Random springs in a harmonic comb: the zero-point energy

Atoms of mass 1 (A) and 2 (B) on the infinite comb (a backbone of A sites, each with one B site hanging from it) have one displacement x each. An A site (1/2 of all) has 2 backbone bonds and 1 tooth bond, and a B site has 1 tooth bond. A bond costs ½K(x_i − x_j)², with K = 1 (backbone) and 2 (tooth). Independently, with probability 1/2, each backbone bond has its stiffness multiplied by 4.
Bound the quantum ground-state energy per atom, e, with ħ = 1.

Bounds and ranges, including those in percent, are rounded outwards (lower ends down, upper ends up). Gaps and other percentages come from the printed bounds.

Let ξ = 1 or 4 be the factor on a backbone bond's stiffness, so that ξ_k = ⟨ξᵏ⟩ = 5/2, 17/2, 65/2, 257/2. With D the force-constant matrix in mass-weighted coordinates, e = ½ tr √D per atom. This is 0.67509 to 0.67514 if every ξ = 1, and 0.96408 to 0.96417 if every ξ = 4. It is jointly concave in the ξ's and, as a trace norm, jointly convex in their square roots. By Jensen's inequality, the uniform crystal with ξ = 5/2 gives e ≤ 0.8406, and that with ξ = 9/4 = ⟨√ξ⟩² gives e ≥ 0.8169. Raising one ξ lowers D^(−1/2), and with it the slope of e in any other, so e is also concave in the probability. Two pure domains thus give e ≥ 1/2 × 0.67509 + 1/2 × 0.96408 ≥ 0.8195.

At most μ₀ = 1 mode per atom can have ω > 0. The moments μ_k = tr Dᵏ per atom are sums over closed walks on the springs. Staying on one has the weight K(1/m_i + 1/m_j), and stepping to another at the same atom ±K/m. Using one backbone bond j times brings a factor ξ_j:
μ₁ = 3/2 + ξ₁ = 4
μ₂ = 9/2 + 4ξ₁ + 2ξ₂ + ξ₁² = 151/4
μ₃ = 27/2 + 18ξ₁ + 12ξ₂ + 6ξ₁² + 4ξ₃ + 6ξ₁ξ₂ = 911/2
μ₄ = 81/2 + 72ξ₁ + 64ξ₂ + 32ξ₁² + 32ξ₃ + 48ξ₁ξ₂ + 8ξ₄ + 16ξ₁ξ₃ + 9ξ₂² + 2ξ₁²ξ₂ = 6109

Now 2e sums ω over the modes, and μ_k sums ω²ᵏ. By Hölder's inequality, e ≤ ½√(μ₀μ₁) ≤ 1.0000 and e ≥ ½√(μ₁³/μ₂) ≥ 0.6510. Polynomials that are nonnegative for ω ≥ 0 and have no odd power beyond ω, summed over the modes, do better:
(ω − 1)²(ω − 3.5)²(ω² + 9ω + 23.75) = ω⁶ − 30ω⁴ + 375.9375ω² − 637.875ω + 290.9375 ≥ 0, so 1275.75e ≤ 290.9375μ₀ + 375.9375μ₁ − 30μ₂ + μ₃, or e ≤ 0.8762.
ω(ω − 2)²(ω − 4)²(11ω³ + 132ω² + 556ω + 864) = 11ω⁸ − 456ω⁶ + 6576ω⁴ − 47360ω² + 55296ω ≥ 0, so 110592e ≥ 47360μ₁ − 6576μ₂ + 456μ₃ − 11μ₄, or e ≥ 0.7387.

Such polynomials with n double roots need the moments up to μ_2n, and the best roots are Gauss nodes. The moments are exact, from an expansion in the fluctuations of ξ with the listed number of terms.
n | μ_2n/μ_(2n−1) | terms | e ≥ | e ≤ | gap/upper bound | seconds from n − 1 to n
2 | 13.4 | 39 | 0.743 | 0.872 | 15% | 0.002
3 | 14.7 | 119 | 0.774 | 0.844 | 8.3% | 0.003
4 | 15.4 | 308 | 0.796 | 0.834 | 4.6% | 0.003
5 | 15.8 | 732 | 0.8087 | 0.8305 | 2.6% | 0.005
6 | 16.0 | 1652 | 0.8146 | 0.8290 | 1.7% | 0.007
8 | 16.4 | 7680 | 0.8171 | 0.8261 | 1.1% | 0.03
10 | 16.7 | 33328 | 0.8197 | 0.8250 | 0.64% | 0.2
12 | 16.8 | 139456 | 0.8207 | 0.8245 | 0.46% | 0.9
14 | 17.0 | 571968 | 0.82120 | 0.82396 | 0.33% | 2
16 | 17.1 | 2319872 | 0.82184 | 0.82383 | 0.24% | 17
In all, 0.82184 ≤ e ≤ 0.82383.

The random mixture lies 0.2% to 0.6% above two pure domains. At other probabilities, with n = 15 or the domains for the lower bound:
probability | μ₁ | μ₂ | e ≥ | e ≤ | excess over domains
0.1 | 2.8 | 16.39 | 0.70398 (domains) | 0.70607 | at most 0.30%
0.25 | 3.25 | 24.0625 | 0.74832 | 0.75074 | 0.1% to 0.5%
0.75 | 4.75 | 52.5625 | 0.89328 | 0.89528 | 0.1% to 0.4%
0.9 | 5.2 | 61.99 | 0.93541 | 0.93718 | 0.01% to 0.22%